Checking a proposed bound for a cluster–Ising model on a tetrahedron

Each site has a spin ½ with Pauli matrices X, Y, Z, and a string is a product of these. A bound on the lowest eigenvalue E₀ is claimed by adding the numbered lines. Is the proof sound, and is the claim true?
  (a) H = −2X₁Z₂Z₃Z₄ − 2Z₁X₂Z₃Z₄ − 2Z₁Z₂X₃Z₄ − 2Z₁Z₂Z₃X₄ − Z₁Z₂ − Z₁Z₃ − Z₁Z₄ − Z₂Z₃ − Z₂Z₄ − Z₃Z₄
    (1) −Z₁Z₂ ≥ −1
    (2) −Z₁Z₃ − Z₂Z₃ − 2Z₁Z₂X₃Z₄ ≥ −√6, as these anticommute
    (3) −2Z₁Z₂Z₃X₄ − Z₃Z₄ ≥ −√5, as these anticommute
    (4) −Z₁Z₄ − 2X₁Z₂Z₃Z₄ ≥ −√5, as these anticommute
    (5) −Z₂Z₄ − 2Z₁X₂Z₃Z₄ ≥ −√5, as these anticommute
    Claim: E₀ ≥ −1 − 3√5 − √6
  (b) H = −X₁Z₂Z₃Z₄ − Z₁X₂Z₃Z₄ − Z₁Z₂X₃Z₄ − Z₁Z₂Z₃X₄ − X₁X₂ − X₁X₃ − X₁X₄ − X₂X₃ − X₂X₄ − X₃X₄
    (1) −X₂X₃ − X₂X₄ − X₃X₄ ≥ −1, as the strings commute, and their product keeps the three terms from all being negative
    (2) −X₁X₂ − Z₁X₂Z₃Z₄ ≥ −√2, as these anticommute
    (3) −X₁X₃ − Z₁Z₂X₃Z₄ ≥ −√2, as these anticommute
    (4) −X₁X₄ − Z₁Z₂Z₃X₄ ≥ −√2, as these anticommute
    (5) −X₁Z₂Z₃Z₄ ≥ −1
    Claim: E₀ ≥ −2 − 3√2

Proved bounds are rounded outwards (lower ones down, upper ones up). Percentages come from the rounded numbers as printed.

(a) Line by line:
(1) (−Z₁Z₂)² = 1, so the minimum is −1.
(2) Z₁Z₃ and Z₂Z₃ commute, and leave the cross term 2(−Z₁Z₃)(−Z₂Z₃) = 2Z₁Z₂. The square is 6 + 2Z₁Z₂, so the minimum is −2√2, not −√6.
(3) (−2Z₁Z₂Z₃X₄ − Z₃Z₄)² = 5, so the minimum is −√5.
(4) (−Z₁Z₄ − 2X₁Z₂Z₃Z₄)² = 5, so the minimum is −√5.
(5) (−Z₂Z₄ − 2Z₁X₂Z₃Z₄)² = 5, so the minimum is −√5.
The left sides add up to H. With line (2) corrected, the argument proves only E₀ ≥ −1 − 2√2 − √5 − √5 − √5 = −1 − 2√2 − 3√5 ≥ −10.5367, against the claimed −1 − 3√5 − √6 ≈ −10.1577.

For an upper bound, start from the state with Z₁Z₂Z₃X₄ = Z₁Z₂X₃Z₄ = Z₁X₂Z₃Z₄ = X₁Z₂Z₃Z₄ = 1. With c = cos θ and s = sin θ, U = exp(iθG/2) has U†PU = cP + i·sPG if P anticommutes with G. Apply U in turn for
  G = Z₁Z₂Y₄, c₁ = 24/25, s₁ = 7/25
  G = Y₁Z₂Z₃, c₂ = 24/25, s₂ = 7/25
  G = Z₁Y₂Z₃, c₃ = 12/13, s₃ = 5/13
  G = Y₁Z₃Z₄, c₄ = 24/25, s₄ = 7/25
Only products of the fixed strings have nonzero means in the starting state, so ⟨X₁Z₂Z₃Z₄⟩ = c₂c₄ − s₂s₃s₄ = 7243/8125, ⟨Z₁X₂Z₃Z₄⟩ = c₃c₄ = 288/325, ⟨Z₁Z₂X₃Z₄⟩ = c₁ = 24/25, ⟨Z₁Z₂Z₃X₄⟩ = c₁c₂c₃ = 6912/8125, ⟨Z₁Z₂⟩ = s₂s₃c₄ + c₂s₄ = 3024/8125, ⟨Z₁Z₃⟩ = s₁s₂c₄ + s₁c₂s₃s₄ = 21168/203125, ⟨Z₁Z₄⟩ = s₂c₄ + c₂s₃s₄ = 3024/8125, ⟨Z₂Z₃⟩ = s₁s₃ = 7/65, ⟨Z₂Z₄⟩ = s₃ = 5/13, ⟨Z₃Z₄⟩ = s₁ = 7/25. This gives ⟨H⟩ = −2·(7243/8125) − 2·(288/325) − 2·(24/25) − 2·(6912/8125) − 3024/8125 − 21168/203125 − 3024/8125 − 7/65 − 5/13 − 7/25 ≤ −8.7975. That does not contradict the claim.

On any set of mutually anticommuting strings P, Σ⟨P⟩² ≤ 1, because the operator Σ⟨P⟩P has the mean Σ⟨P⟩² and squares to that same number. These inequalities can be added with weights. The weighted sets
  2 × {Z₁Z₂Z₃X₄, Z₁Z₄}
  1 × {Z₁Z₂Z₃X₄, Z₂Z₄}
  1 × {Z₁Z₂X₃Z₄, Z₁Z₃}
  2 × {Z₁Z₂X₃Z₄, Z₃Z₄}
  2 × {Z₁X₂Z₃Z₄, Z₂Z₃}
  1 × {Z₁X₂Z₃Z₄, Z₂Z₄}
  2 × {X₁Z₂Z₃Z₄, Z₁Z₂}
  1 × {X₁Z₂Z₃Z₄, Z₁Z₃}
add up to 3⟨X₁Z₂Z₃Z₄⟩² + 3⟨Z₁X₂Z₃Z₄⟩² + 3⟨Z₁Z₂X₃Z₄⟩² + 3⟨Z₁Z₂Z₃X₄⟩² + 2⟨Z₁Z₂⟩² + 2⟨Z₁Z₃⟩² + 2⟨Z₁Z₄⟩² + 2⟨Z₂Z₃⟩² + 2⟨Z₂Z₄⟩² + 2⟨Z₃Z₄⟩² ≤ 12. By Cauchy–Schwarz, with each squared coupling divided by its coefficient in that sum,
  ⟨H⟩² ≤ 12·(4/3 + 4/3 + 4/3 + 4/3 + 1/2 + 1/2 + 1/2 + 1/2 + 1/2 + 1/2) = 100,
so E₀ ≥ −10. The claim is true, though its proof was not sound.

Hence −10 ≤ E₀ ≤ −8.7975, a gap of 14% of the trial energy's depth below the spectrum's mean (at 0). Numerically (uncertified) E₀ ≈ −9.2293, so the lower bound has 64% of the slack.

(b) Line by line:
(1) (−X₂X₃)(−X₂X₄) = X₃X₄, so when the first two terms are negative the third is negative too. The least value is −3, not −1.
(2) (−X₁X₂ − Z₁X₂Z₃Z₄)² = 2, so the minimum is −√2.
(3) (−X₁X₃ − Z₁Z₂X₃Z₄)² = 2, so the minimum is −√2.
(4) (−X₁X₄ − Z₁Z₂Z₃X₄)² = 2, so the minimum is −√2.
(5) (−X₁Z₂Z₃Z₄)² = 1, so the minimum is −1.
The left sides add up to H. With line (1) corrected, the argument proves only E₀ ≥ −3 − √2 − √2 − √2 − 1 = −4 − 3√2 ≥ −8.2427, against the claimed −2 − 3√2 ≈ −6.2426.

For an upper bound, start from the uniform mixture with X₁X₂ = X₁X₃ = X₁X₄ = 1. Apply U in turn for
  G = Y₁Z₂Z₄, c₁ = 24/25, s₁ = 7/25
  G = Y₁Z₃Z₄, c₂ = 24/25, s₂ = 7/25
  G = Y₁Z₂Z₃, c₃ = 24/25, s₃ = 7/25
  G = Z₂Y₃Z₄, c₄ = 24/25, s₄ = 7/25
Then ⟨X₁Z₂Z₃Z₄⟩ = c₁s₄ = 168/625, ⟨Z₁X₂Z₃Z₄⟩ = s₂ = 7/25, ⟨Z₁Z₂X₃Z₄⟩ = s₁c₄ = 168/625, ⟨Z₁Z₂Z₃X₄⟩ = s₃ = 7/25, ⟨X₁X₂⟩ = c₂c₄ = 576/625, ⟨X₁X₃⟩ = c₁c₄ = 576/625, ⟨X₁X₄⟩ = c₃c₄ = 576/625, ⟨X₂X₃⟩ = c₁c₂ = 576/625, ⟨X₂X₄⟩ = c₂c₃ = 576/625, ⟨X₃X₄⟩ = c₁c₃ = 576/625. This gives ⟨H⟩ = −168/625 − 7/25 − 168/625 − 7/25 − 576/625 − 576/625 − 576/625 − 576/625 − 576/625 − 576/625 = −6.6272. That is below the claimed bound, so the claim is false.

Hence −8.2427 ≤ E₀ ≤ −6.6272, a gap of 24% of the trial energy's depth below the spectrum's mean (at 0). Numerically E₀ ≈ −6.7446, so the lower bound has 93% of the slack.